Lehmann's bounds on three ¹A₁ levels of BeH₂⁴⁺ (isosceles triangle with apex angle 90°, R = 2 bohr)

Two electrons move in the continuum around fixed nuclei: H(1) and H(2) are each a distance R from Be, at an angle of 90°, where R = 2. In atomic units Ĥ = h₁ + h₂ + 1/r₁₂, with h = −∇²/2 − 1/r_H(1) − 4/r_Be − 1/r_H(2). Energies omit the nuclear repulsion, 2·4/2 + 1/2.828 ≈ 4.354. The point group is C2v, with H(1) at (0, 1.41, −0.94), Be at (0, 0, 0.47) and H(2) at (0, −1.41, −0.94). In the sector ¹A₁ (totally symmetric), the levels are E₀ ≤ E₁ ≤ …, with each multiplet counted once. Enclose the lowest few together.

Energy bounds are rounded outwards (lower ones and ρ down, upper ones up), and certified gaps are rounded up. Heights above E₀ and their percentages come from the printed bounds.

The states of h below −0.83 are counted by the eigenvalues above 1 of its Birman–Schwinger kernel. Expanding that in 1950 Sturmians, with a bound on the rest, shows that eigenvalue number 31 is at most 0.965, so there are only 30: 13×a₁ + 7×b₂ + 7×b₁ + 3×a₂. Gaussian orbitals |i⟩ approximate those, and 7×a₁ + 4×b₂ + 3×b₁ + a₂ more allow for correlation. Bounds on their residuals prove h ≥ Σ eᵢ|i⟩⟨i| − 0.83(1 − P), where P projects on all 45. These are the main ones used below, with their radius about the centre of charge, their mean inverse distance from each kind of centre (which shows where they sit) and their e:

orbital | √⟨r²⟩ | ⟨1/r_H(1)⟩ | ⟨1/r_Be⟩ | e
1a₁ | 0.635 | 0.50 | 4.00 | −9.005
2a₁ | 1.32 | 0.71 | 0.94 | −3.322
3a₁ | 1.7 | 0.40 | 1.04 | −2.777
4a₁ | 2.1 | 0.69 | 0.69 | −2.015
5a₁ | 2.2 | 0.53 | 0.53 | −1.820
6a₁ | 2.6 | 0.40 | 0.51 | −1.625
7a₁ | 3.3 | 0.28 | 0.50 | −1.414

Without repulsion a configuration has its bare energy, the sum of its e. A state with an electron outside P is only known to lie above −9.005 − 0.83 = −9.835, a ceiling on every bound from these orbitals. Bazley's projection restores part of the repulsion: by Cauchy–Schwarz, 1/r₁₂ is at least the operator that is (Q r₁₂ Q)⁻¹ on a set Q of configurations and 0 elsewhere, so that replacement lowers every level.

Alone in Q, a configuration is lifted by 1/⟨r₁₂⟩, which is less than its true ⟨1/r₁₂⟩, while the others stay at their bare energies. The lowest few are:

sector | configuration | bare | ⟨r₁₂⟩ | bare + 1/⟨r₁₂⟩ | ⟨1/r₁₂⟩
¹A₁ | (1a₁)² | −9.005 − 9.005 = −18.010 | 0.5469 | −16.18 | 2.50
¹A₁ | 1a₁ 2a₁ | −9.005 − 3.322 = −12.327 | 1.462 | −11.64 | 0.928
¹A₁ | 1a₁ 3a₁ | −9.005 − 2.777 = −11.782 | 1.355 | −11.04 | 1.02
¹A₁ | 1a₁ 4a₁ | −9.005 − 2.015 = −11.020 | 2.163 | −10.56 | 0.677
¹A₁ | 1a₁ 5a₁ | −9.005 − 1.820 = −10.825 | 2.219 | −10.37 | 0.530
¹A₁ | 1a₁ 6a₁ | −9.005 − 1.625 = −10.630 | 2.490 | −10.23 | 0.501
¹A₁ | 1a₁ 7a₁ | −9.005 − 1.414 = −10.419 | 2.872 | −10.07 | 0.493

That projection supplies a ρ ≤ Eₙ. Take the lowest n Ritz functions ψ of K correlated Gaussians, with upper bounds λ and residuals r = (Ĥ − λ)ψ. If their matrix of (Ĥ − x)(Ĥ − ρ) has k negative eigenvalues, then at least k levels lie between x and ρ, so Eₙ₋ₖ > x. That is Lehmann's bound. Even with half its kinetic energy, h is certified to stay above −18.5. So with T the electrons' kinetic energy and any s > 0, Ĥ + c ≥ (T + s)/2 for c = 37 + s/2. Dividing the product by Ĥ + c gives a weighted bound, in which (ρ + c)μ takes the place of ‖r‖² when x is near λ, for a certified μ ≥ 2⟨r|(T + s)⁻¹|r⟩. For comparison, "one by one" estimates the gap from applying that to single functions from the top down, each taking as its ρ the better of the result for the level above and Bazley's bound on it.

¹A₁ has 20·21/2 (a₁⊗a₁) + 11·12/2 (b₂⊗b₂) + 10·11/2 (b₁⊗b₁) + 4·5/2 (a₂⊗a₂) = 341 configurations. With Q made from the lowest orbitals:

orbitals | size of Q | E₀ ≥ | E₁ ≥ | E₂ ≥ | E₃ ≥
1 | 1 | −16.182 | −12.327 | −11.782 | −11.020
2 | 3 | −16.158 | −11.782 | −11.629 | −11.020
3 | 4 | −16.157 | −11.782 | −11.626 | −11.020
4 | 5 | −16.155 | −11.782 | −11.625 | −11.020
6 | 10 | −16.128 | −11.624 | −11.020 | −11.013
9 | 21 | −16.114 | −11.595 | −11.011 | −10.630
13 | 34 | −16.109 | −11.587 | −11.009 | −10.490
30 | 153 | −16.092 | −11.579 | −10.976 | −10.470
37 | 233 | −16.045 | −11.561 | −10.948 | −10.442
45 | 341 | −15.814 | −11.526 | −10.900 | −10.403

Take n = 3, ρ = −10.403, s = 10 and c = 42. In brackets is each Ritz value's gap to its weighted lower bound, with both rounded outwards:

K | λ₀ | λ₁ | λ₂ | seconds
12 | −15.625 (5.042) | −11.408 (4.711) | −10.744 (3.020) | 0.3
24 | −15.651 (0.120) | −11.482 (1.459) | −10.850 (1.413) | 0.8
48 | −15.657 (0.020) | −11.500 (0.163) | −10.872 (0.377) | 2.3
96 | −15.6589 (0.0017) | −11.503 (0.017) | −10.874 (0.038) | 7.8
192 | −15.65905 (0.00025) | −11.5037 (0.0019) | −10.8751 (0.0051) | 26
384 | −15.659068 (0.000028) | −11.50373 (0.00031) | −10.87519 (0.00081) | 98

At K = 384, the certified gaps compare with the estimates from the matrix's diagonal alone:

level | ‖r‖²/(ρ − λ) | unweighted gap | μ(ρ + c)/(ρ − λ) | weighted gap | one by one
E₀ | 1.51/5.256068 ≈ 0.29 | 0.29 | 4.47×10⁻⁶·31.597/5.256068 ≈ 2.7×10⁻⁵ | 0.000028 | 3.3×10⁻⁵
E₁ | 1.56/1.10073 ≈ 1.4 | 3.0 | 1.05×10⁻⁵·31.597/1.10073 ≈ 0.00030 | 0.00031 | 0.00052
E₂ | 1.67/0.47219 ≈ 3.5 | 2.1 | 1.20×10⁻⁵·31.597/0.47219 ≈ 0.00080 | 0.00081 | 0.00080

level | leading configurations (uncertified) | best enclosure | height above E₀
E₀ | (1a₁)² 98% | [−15.659096, −15.659068] | —
E₁ | 1a₁ 2a₁ 92%, 1a₁ 4a₁ 5% | [−11.50404, −11.50373] | [4.155028, 4.155366] (±0.0041%)
E₂ | 1a₁ 3a₁ 90%, 1a₁ 7a₁ 5% | [−10.87600, −10.87519] | [4.783068, 4.783906] (±0.0088%)